Three different atoms in a one-dimensional trap

Atoms A, B and C of masses 1, 1 and 4 move on a continuous line, each in a harmonic trap with ħ = ω = 1. Pairs repel by gδ(x − x′), with g(AB) = 3, g(AC) = 2 and g(BC) = 1. E is the third level of even parity of the internal motion, without the centre of mass's ½.

Bounds are rounded outwards (lower ones down, upper ones up). Gaps come from the printed numbers.

In mass-scaled coordinates this is a plane oscillator, where a pair of reduced mass μ makes a δ line of strength γ = g√μ: 3√(1/2) = 2.1213 for AB, 2√(4/5) = 1.7889 for AC and 1√(4/5) = 0.89443 for BC. Each ordering fills a wedge of angle φ, with cos²φ = (1/2) × (4/5)/1² = 2/5 (50.768°) for BAC, cos²φ = (1/2) × (4/5)/1² = 2/5 (50.768°) for ABC and cos²φ = (4/5) × (4/5)/4² = 1/25 (78.463°) for ACB. Free levels are 1, 3, 3, 3, 5, 5, 5, 5, …, and hard cores on all three pairs give 1 + 180°/50.768° in ABC, so 3 ≤ E ≤ 4.546.

In the free states with (2, 0), (1, 1) and (0, 2) quanta along and across AB, √π V = 2.1213 × [[1, 0, 0], [0, 0, 0], [0, 0, 1/2]] + 1.7889 × [[17/50, 0.0693, 9/25], [0.0693, 18/25, 0.2771], [9/25, 0.2771, 11/25]] + 0.89443 × [[17/50, −0.0693, 9/25], [−0.0693, 18/25, −0.2771], [9/25, −0.2771, 11/25]] ≈ [[3.034, 0.062, 0.966], [0.062, 1.932, 0.248], [0.966, 0.248, 2.241]], with eigenvalues 1.519, 1.986 and 3.702, so first order estimates 3 + 1.986/√π = 4.120.

Weinstein weakens each line by letting it act on only n Hermite modes. With G their free resolvent, each negative eigenvalue of 1/γ + G(ε) is a level lifted above ε. Take ε = 3.24 and the mode exp(−x²/2), which leaves 2.74 for the motion across. On one line G = Γ(−1.12)/2Γ(−0.62) = −1.0706. Between lines √π G = Σⱼ C(2j, j) 4⁻ʲ cos²ʲφ/(2j + 1 − ε):
AB and AC: −1/2.24 − (1/5)/0.24 + (3/50)/1.76 + (1/50)/3.76 + (7/1000)/5.76 + …, so the whole series gives G = −0.6988
AB and BC: −1/2.24 − (1/5)/0.24 + (3/50)/1.76 + (1/50)/3.76 + (7/1000)/5.76 + …, so G = −0.6988
AC and BC: −1/2.24 − (1/50)/0.24 + (3/5000)/1.76 + 2.00×10⁻⁵/3.76 + 7.00×10⁻⁷/5.76 + …, so G = −0.2987.
On AB, AC and BC, 1/γ + G = [[0.4714 − 1.0706, −0.6988, −0.6988], [−0.6988, 0.5590 − 1.0706, −0.2987], [−0.6988, −0.2987, 1.1180 − 1.0706]], with eigenvalues −1.58, −0.0036 and 0.517. Of four free levels under 3.24, two can stay, so E ≥ 3.24. At 3.29, [[−0.386, −0.612, −0.612], [−0.612, −0.299, −0.285], [−0.612, −0.285, 0.260]] lifts one of four, too few.

Rayleigh–Ritz with polynomials in each wedge's polar coordinates gives upper bounds. Gaps are relative to the shift from 3, about 0.733.
n | trial functions | lower | upper | gap | time
1 | hard cores | 3.24 | 4.55 | 179% | 0.13 s
2 | 19 | 3.730 | 3.766 | 4.9% | 0.15 s
4 | 61 | 3.73319 | 3.73334 | 0.020% | 0.18 s
8 | 127 | 3.733308 | 3.733337 | 0.0040% | 0.25 s
16 | 271 | 3.7333282 | 3.7333362 | 0.0011% | 0.45 s
32 | 433 | 3.7333336 | 3.7333362 | 0.00035% | 1.2 s
So 3.7333336 ≤ E ≤ 3.7333362. Eight modes give 3.720 without AB (whose trial ⟨V⟩ is 0.026), 3.534 without AC (whose trial ⟨V⟩ is 0.287) and 3.586 without BC (whose trial ⟨V⟩ is 0.160).

The same methods enclose the other low levels of this symmetry.
level | free | bounds (lower at n = 8) | all cores hard
lowest | 1 | [2.3579, 2.3592] | 1 + 180°/78.463° ≈ 3.294 in ACB
second | 3 | [3.556153, 3.556246] | 1 + 180°/50.768° ≈ 4.546 in BAC
fourth | 3 | [4.2245, 4.2278] | 3 + 180°/78.463° ≈ 5.294 in ACB
fifth | 5 | [5.109211, 5.109212] | 1 + 360°/78.463° ≈ 5.588 in ACB
sixth | 5 | [5.49551, 5.49575] | 3 + 180°/50.768° ≈ 6.546 in BAC

Scaling all couplings:
g(AB), g(AC), g(BC) | lower at n = 16 | upper
0.3, 0.2, 0.1 | 3.1057635 | 3.1057637
1.5, 1, 0.5 | 3.4413892 | 3.4413924
6, 4, 2 | 4.0559595 | 4.0559633
30, 20, 10 | 4.4488748 | 4.4488753